Six neutrons in the 0j15/2 shell with a schematic force: bounds on the lowest I = 17 level

Six neutrons occupy one j = 15/2 orbit, a finite basis of 16 states. In MeV,
H = −n₄ − 2 n₆ + n₈ − n₁₀ + 3 n₁₂ − 3 n₁₄,
where n_J counts the pairs of angular momentum J = 0, 2, …, 14. Bound E, the lowest of the eleven levels with total spin I = 17.

Bounds are rounded outwards (lower ones down, upper ones up), and the certificate's collected terms down. Gaps and percentages come from the printed numbers.

⟨H⟩ depends only on the mean n_J ≥ 0, so minimizing it under any conditions that every state obeys bounds E from below. There are 6·5/2 = 15 pairs, so E ≥ 15·(−3) = −45. Written as a sum over pairs, I² fixes X = 6 n₂ + 20 n₄ + 42 n₆ + 72 n₈ + 110 n₁₀ + 156 n₁₂ + 210 n₁₄ at I(I + 1) + 6·4·j(j + 1) = 306 + 1530 = 1836. These sum rules give −37.18, at n₆ = 219/28 and n₁₄ = 201/28.

The square of the rank-k multipole operator (k = 2, …, 15) can't be negative. Recoupled into pairs, it is G_k = 6 + 2 Σ R_k(J) n_J ≥ 0, with R_k(J) = −16{15/2 15/2 J; 15/2 15/2 k} (a 6j symbol). With v particles unpaired (the seniority), the quasi-spin Casimir gives n₀ = (6 − v)(12 − v)/32. The levels divide into 2 with v = 4 and 9 with v = 6, so n₀ ≤ 1/2.

Of these 15 inequalities the minimum violates two. Each step imposes the violated one that raises the bound most. Only the closest runners-up are named, and bounds come from the unrounded minima.
1. G₄ = 6 + (529074 n₀ + 297882 n₂ − 57214 n₄ − 233478 n₆ − 82278 n₈ + 179010 n₁₀ + 85722 n₁₂ − 248430 n₁₄)/264537 is −7.64 there. Imposing G₄ ≥ 0 gives E ≥ −32.52, at n₀ ≈ 2.67, n₆ ≈ 4.49 and n₁₄ ≈ 7.84. In its place, G₇ (which was −1.3) would give −36.35.
2. Imposing n₀ ≤ 1/2 gives E ≥ −30.79, at n₀ = 1/2, n₆ ≈ 4.86, n₁₀ ≈ 3.93 and n₁₄ ≈ 5.71. In its place, G₇ (which was −4.8) would give −31.20, G₅ (which was −3.6) would give −31.25 and G₁₃ (which was −2.7) would give −31.78.
Now all 15 hold. For a certificate, subtract the conditions with rounded multipliers, collect terms, and give all 15 pairs the lowest coefficient:
H ≥ H − 0.888 G₄ − 0.797 (1/2 − n₀) + 0.00565 (X − 1836)
≥ −16.0999 − 0.9790 n₀ − 0.9661 n₂ − 0.6950 n₄ − 0.9790 n₆ + 1.6829 n₈ − 0.9795 n₁₀ + 3.5936 n₁₂ − 0.9796 n₁₄
≥ −16.0999 − 15·0.9796 ≥ −30.80. The unrounded certificate, which isn't printed, proves the stronger −30.79.
Leaving out one group at a time, the linear program falls to −36.35 without the even-rank G_k and to −31.16 without seniority, and can spare the odd-rank G_k.

Trial states in this sector bound E from above. One of greatest G₂, with n_J ≈ 0.01, 1.16, 1.36, 1.67, 1.64, 1.71, 2.58, 4.87, gives E ≤ −11.64. The best I = 17 vector in 67 determinants (30 ms), with n_J ≈ 0.19, 0.50, 1.39, 1.74, 1.75, 2.56, 2.17, 4.69, gives E ≤ −13.23. The best vector's excess of 17.57 MeV over −30.80 comes from the certificate's terms (multiplier times value in the unrounded state), led by 4.5732·2.17 for n₁₂ (56%), 2.6625·1.75 for n₈ (27%), 0.888·2.59 for G₄ (13%) and 0.2846·1.39 for n₄ (2%).

For O of the form a†a†a† (T1) or a†a†a (T2), the three-body terms of O†O + OO† ≥ 0 cancel, which leaves 40 matrix conditions on the n_J, of size ≤ 8. Step 2 violates 16, above all T2 at rank 9/2. That one implies 34 n₀ + 44 n₂ + 37 n₄ + 14 n₆ + 4 n₈ + 28 n₁₀ + 111 n₁₂ − 73 n₁₄ ≥ 0, where step 2 has −222, and this cut alone gives −24.44. With all 40, a minimum (uncertified) has n_J ≈ 0.50, 0.00, 0.94, 3.09, 0.36, 3.80, 1.50, 4.81.
conditions | E ≥ | gap | time
sum rules | −37.18 | 350% | <1 ms
linear program | −30.79 | 256% | 1 ms
+ T1 | −30.61 | 254% | 20 ms
+ T2 | −20.51 | 106% | 50 ms
Gaps to the upper bound are shares of the 6.85 MeV of binding below −6.38, the mean energy of all states. So −20.51 ≤ E ≤ −13.23 MeV, with the lower bound from the T2 row, whose own certificate isn't printed.

Adding ⟨H⟩ ≤ −13.23 and extremizing each n_J encloses its mean in the true lowest state.
J | linear program | + T1, T2
0 | 0.00 to 0.50 | 0.00 to 0.50
2 | 0.00 to 2.93 | 0.00 to 2.05
4 | 0.00 to 4.90 | 0.00 to 3.04
6 | 0.00 to 5.50 | 0.60 to 3.55
8 | 0.00 to 5.03 | 0.00 to 3.20
10 | 0.00 to 8.80 | 0.79 to 5.79
12 | 0.00 to 3.77 | 1.16 to 3.21
14 | 2.92 to 7.27 | 3.45 to 5.48